The lowest σ level of OB¹²⁺ at R = 0.43, by local energies

In atomic units and in the 3D continuum, one electron has h = −∇²/2 − 8/r₁ − 5/r₂, with the two centres fixed 0.43 apart. Bound its lowest energy E.

Final and intermediate bounds are rounded outwards (lower ones down, upper ones up), with their coefficients and those of P rounded in the safe direction. Gaps come from the printed bounds.

1. The united atom. Giving the centres 8/13 and 5/13 of the kinetic energy makes h an average of two atoms of charge 13: E ≥ −13²/2 = −84.5.

2. Separation. Put ξ = (r₁ + r₂)/0.43, η = (r₂ − r₁)/0.43, x = (1 − η)/2 and ψ = (ξ + c)^σ·e^(βη − pξ)P(x), with σ = 5.59/(2p) − 1. Then hψ/ψ + 2p²/0.43² = (GP/P − f)/(2r₁r₂), where y = 1/(ξ + c),
f = σ[2pc + σ + 1 − 2(p(c² − 1) + cσ)y + (σ − 1)(c² − 1)y²] and GP = x(1 − x)(4(p² − β²)P + 4βP′ − P″) + (1 − 2x)((2β − 1.29)P − P′).
By Barta's inequality, P > 0 and GP ≥ P·max f prove that h is at least −2p²/R², with R the distance between the centres. P comes from the power series, and a polynomial is nonnegative on [0, 1] if its coefficients' running sums are.
At p = 2.4, σ = 5.59/4.8 − 1 ≈ 0.16458, and c = 1 gives f ≤ 0.99 − 0.05y ≤ 0.99 for 0 < y ≤ 1/2.
With β = 0.8, P = 1 − 0.7x + 4.1x² has GP − 0.99P = 0.02 + 0.296x + 15.91x² + 69.522x³ − 83.968x⁴, with running sums 0.02, 0.316, 16.226, 85.748, 1.78.
So E ≥ −2·2.4²/0.43² ≥ −62.304.
At p = 2.14, σ = 5.59/4.28 − 1 ≈ 0.30607, and c = 0.9 gives f ≤ 1.579 + 0.081y + 0.041y² ≤ 1.633 for 0 < y ≤ 1/1.9.
With β = 1.1, P = 1 − 0.8x + 1.7x² + 0.5x³ + 1.7x⁴ has GP − 1.633P = 0.077 + 0.3168x + 0.14578x² + 0.6805x³ + 39.00682x⁴ − 16.83992x⁵ − 22.91328x⁶, with running sums 0.077, 0.3938, 0.53958, 1.22008, 40.2269, 23.38698, 0.4737.
So E ≥ −2·2.14²/0.43² ≥ −49.536.
At p = 2.06, σ = 5.59/4.12 − 1 ≈ 0.35680, and c = 0.9 gives f ≤ 1.808 + 0.051y + 0.044y² ≤ 1.848 for 0 < y ≤ 1/1.9.
With β = 1.2, P = 1 − 0.74x + 1.12x² + 0.26x³ + 0.89x⁴ + 0.81x⁵ has GP − 1.848P = 0.002 + 0.02852x − 0.012816x² + 0.052504x³ + 0.015596x⁴ + 31.143492x⁵ − 22.135352x⁶ − 9.083664x⁷, with running sums 0.002, 0.03052, 0.017704, 0.070208, 0.085804, 31.229296, 9.093944, 0.01028.
So E ≥ −2·2.06²/0.43² ≥ −45.902.
At p = 2.04, σ = 5.59/4.08 − 1 ≈ 0.37010, and c = 0.92 gives f ≤ 1.8963 − 0.0200y + 0.0359y² ≤ 1.8963 for 0 < y ≤ 1/1.92.
With β = 1.2, P = 1 − 0.79x + 0.97x² + 0.05x³ + 0.56x⁴ + 0.42x⁵ + 0.44x⁶ has GP − 1.8963P = 0.0037 + 0.035577x − 0.021567x² + 0.015349x³ + 0.165184x⁴ + 0.066618x⁵ + 18.269532x⁶ − 13.431072x⁷ − 4.790016x⁸, with running sums 0.0037, 0.039277, 0.01771, 0.033059, 0.198243, 0.264861, 18.534393, 5.103321, 0.313305.
So E ≥ −2·2.04²/0.43² ≥ −45.015.

3. A trial state. Take e^(−1.87ξ)Y with Y = 1 + 1.1η + 1.3η² + 0.6η³. The volume element is (ξ² − η²)dξ dη. So for charges Z₁ and Z₂ and a decay rate w in ξ, ⟨h⟩ = 2⟨w²(ξ² − 1) + (1 − η²)Y′²/Y² − R(Z₁ + Z₂)ξ − R(Z₁ − Z₂)η⟩/(R²⟨ξ² − η²⟩), with separate averages over ξ and η. The weight e^(−3.74ξ) on ξ > 1 gives ⟨ξ⟩ = 237/187 and ⟨ξ²⟩ = 58669/34969. Also
Y² = 1 + 2.2η + 3.81η² + 4.06η³ + 3.01η⁴ + 1.56η⁵ + 0.36η⁶ and (1 − η²)Y′² = 1.21 + 5.72η + 9.51η² + 3.64η³ − 7.48η⁴ − 9.36η⁵ − 3.24η⁶.
The weight Y² has mean 2558/875 on |η| < 1, and gives ⟨η⟩ = 9283/15348, ⟨η²⟩ = 4109/7674 and ⟨(1 − η²)Y′²/Y²⟩ = 4237/5116. So
⟨h⟩ ≈ 2(1.87²·0.677743 + 0.8281861 − 5.59·1.267380 − 1.29·0.6048345)/(0.43²(1.677743 − 0.5354444)), and ⟨h⟩ ≤ −44.189.

Result: −45.015 ≤ E ≤ −44.189. Relative to the trial state's total binding, 44.189, the gaps are 91.2% (united atom), 41.0% (P of degree 2), 12.1% (P of degree 4), 3.9% (P of degree 5) and 1.9% (P of degree 6). Numerical separation gives −44.234 (uncertified), 0.781 above the lower bound and 0.045 below the upper. At p = 2.04, the best functions of ξ and η would have max f ≈ 1.89473 and min GP/P ≈ 1.97632 (uncertified), where the proof has 1.8963 for both.
With the centres' own energy 40/0.43, the total lies between 48.008 and 48.835, at least 80.008 above the separated limit −32.

Second case. One electron has h = −∇²/2 − 8/r₁ − 5/r₂, with the two centres fixed 0.65 apart.

1. The united atom. As in the last case.

2. Separation. Put ξ = (r₁ + r₂)/0.65, η = (r₂ − r₁)/0.65, x = (1 − η)/2 and ψ = (ξ + c)^σ·e^(βη − pξ)P(x), with σ = 8.45/(2p) − 1. Then hψ/ψ + 2p²/0.65² = (GP/P − f)/(2r₁r₂), where y = 1/(ξ + c),
f = σ[2pc + σ + 1 − 2(p(c² − 1) + cσ)y + (σ − 1)(c² − 1)y²] and GP = x(1 − x)(4(p² − β²)P + 4βP′ − P″) + (1 − 2x)((2β − 1.95)P − P′).
At p = 3.4, σ = 8.45/6.8 − 1 ≈ 0.24265, and c = 1 gives f ≤ 1.96 − 0.11y ≤ 1.96 for 0 < y ≤ 1/2.
With β = 1.6, P = 1 − 0.8x + 6.8x² + 7.2x³ + 24x⁴ has GP − 1.96P = 0.09 + 0.148x + 0.532x² + 5.088x³ + 935.52x⁴ − 69.6x⁵ − 864x⁶, with running sums 0.09, 0.238, 0.77, 5.858, 941.378, 871.778, 7.778.
So E ≥ −2·3.4²/0.65² = −9248/169 ≥ −54.73.
At p = 3.06, σ = 8.45/6.12 − 1 ≈ 0.38072, and c = 0.9 gives f ≤ 2.623 + 0.182y + 0.045y² ≤ 2.732 for 0 < y ≤ 1/1.9.
With β = 2, P = 1 − 0.7x + 2.7x² + 3.2x³ + 8.2x⁴ + 13x⁵ + 20x⁶ has GP − 2.732P = 0.018 + 0.0318x + 0.75612x² + 0.49256x³ + 16.6148x⁴ − 7.614x⁵ + 1316.04112x⁶ − 891.8192x⁷ − 429.088x⁸, with running sums 0.018, 0.0498, 0.80592, 1.29848, 17.91328, 10.29928, 1326.3404, 434.5212, 5.4332.
So E ≥ −2·3.06²/0.65² ≥ −44.33.

3. A trial state. Take e^(−2.7ξ)Y with Y = 1 + 2η + 2.7η² + 3η³ + 2η⁴. The weight e^(−5.4ξ) on ξ > 1 gives ⟨ξ⟩ = 32/27 and ⟨ξ²⟩ = 1049/729. Also
Y² = 1 + 4η + 9.4η² + 16.8η³ + 23.29η⁴ + 24.2η⁵ + 19.8η⁶ + 12η⁷ + 4η⁸ and (1 − η²)Y′² = 4 + 21.6η + 61.16η² + 107.6η³ + 102.24η⁴ + 14.8η⁵ − 103.4η⁶ − 144η⁷ − 64η⁸.
The weight Y² has mean about 12.06435 on |η| < 1, and gives ⟨η⟩ ≈ 0.78610, ⟨η²⟩ ≈ 0.67174 and ⟨(1 − η²)Y′²/Y²⟩ ≈ 1.9025. So
⟨h⟩ ≈ 2(2.7²·0.439 + 1.9025 − 8.45·1.1852 − 1.95·0.78610)/(0.65²(1.4390 − 0.67174)), and ⟨h⟩ ≤ −39.76.

Result: −44.33 ≤ E ≤ −39.76. Relative to the trial state's total binding, 39.76, the gaps are 113% (united atom), 37.7% (P of degree 4) and 11.5% (P of degree 6). Numerical separation gives −39.81 (uncertified). At p = 3.06, the best functions of ξ and η would have max f ≈ 2.7215 and min GP/P ≈ 3.4289 (uncertified), where the proof has 2.732 for both.
With the centres' own energy 40/0.65, the total lies between 17.20 and 21.78, at least 49.2 above the separated limit −32.